Relaxation rate of a birth–death process with saturating self-activation

A count n = 0, 1, 2, … rises by one at rate b(n) = 16 + 3n/(n + 1) (inflow + saturating self-activation) and falls by one at rate d(n) = 0.25n(n − 1) + 12 min(n, 1) (pairwise competition + service). Bound the generator's gap Δ, with no cut-off on n.

Bounds are rounded outwards (lower ones down, upper ones up), and the constant B in Hardy's inequality is rounded up. Percentages come from the printed bounds.

For any observable f, the differences f(n+1) − f(n) decay under a tridiagonal matrix whose row n is −d(n), a(n) = b(n) + d(n+1), −b(n+1). Constants drop out, so its lowest level is Δ. A positive trial vector with successive ratios v(n) gives Chen's Barta-type bound Δ ≥ inf κ(n), κ = a(n) − d(n)/v(n−1) − b(n+1)v(n).
With v = 1, κ = (n³ + 3n² + 2n − 6)/[2(n + 1)(n + 2)] for n ≥ 1, and runs 10.5, 0, 0.75, 1.35, 1.9, 17/7, …. Its least value is at n = 1, and gives no bound.

From π(n+1)/π(n) = b(n)/d(n+1), the equilibrium π runs 0.044, 0.059, 0.082, 0.109, 0.133, 0.144, 0.137, 0.113, 0.081, 0.050, 0.027, 0.013, 0.0054, …, with median 5. Hardy's inequality gives Δ ≥ 1/(4B), where B is the largest product of a tail's probability and the resistance Σ1/(πb) between it and the median. From the unrounded π, the largest on each side are 0.1846 × 1.587 for n ≤ 2 and 0.2923 × 0.7693 for n ≥ 7. So Δ ≥ 1/(4 × 0.293) ≥ 0.853.

To force κ ≥ x, take p(n) = b(n+1)v(n) from the pivots p(n) = a(n) − x − b(n)d(n)/p(n−1):
n | b | d | a | p at x = 2.47, rounded down | at 2.49, up
0 | 16 | 0 | 28 | 25.53 | 25.51
1 | 17.5 | 12 | 30 | 19.3 | 19.28
2 | 18 | 12.5 | 31.5 | 17.37 | 17.34
3 | 18.25 | 13.5 | 33.25 | 16.59 | 16.56
4 | 18.4 | 15 | 35.4 | 16.29 | 16.25
5 | 18.5 | 17 | 38 | 16.22 | 16.16
6 | 130/7 | 19.5 | 575/14 | 16.27 | 16.18
7 | 18.625 | 22.5 | 44.625 | 16.39 | 16.24
8 | 56/3 | 26 | 146/3 | 16.58 | 16.3
9 | 18.7 | 30 | 53.2 | 16.89 | 16.3
10 | 206/11 | 34.5 | 1281/22 | 17.5 | 16.1
11 | 18.75 | 39.5 | 63.75 | 18.95 | 15.26
12 | 244/13 | 45 | 907/13 | – | 11.94
13 | 263/14 | 51 | 534/7 | – | −6.444
As p(11) ≥ b(12), continue with v = 1. Then κ(12 + j) − 2.47 ≥ (50j³ + 1703j² + 18631j + 63946)/[100(j + 13)(j + 14)] ≥ 0, so Δ ≥ 2.47. The pivot −6.444 shows that a finite block has a level at or below 2.49, so Δ ≤ 2.49.

The same two tests, with x optimized:
pivots kept | tail v | Δ ≥ | Δ ≤ | width over the best upper bound | seconds
3 | 1 | 1.34 | 8.98 | 308% | 0.07
5 | 1 | 1.76 | 4.83 | 124% | 0.08
8 | 1 | 2.27 | 3.01 | 30% | 0.09
10 | 1 | 2.435 | 2.63 | 7.9% | 0.1
13 | 1 | 2.4790 | 2.4910 | 0.48% | 0.1
15 | 1 | 2.48085 | 2.48188 | 0.042% | 0.1
18 | 1 | 2.48098 | 2.48100 | <0.001% | 0.1

So 2.48098 ≤ Δ ≤ 2.48100, a width of under 0.001% of the upper bound. Hardy reaches 34% of that bound. The test function n has ⟨b⟩/Var n ≈ 18.3/7.08, about 1.04 times that bound (uncertified).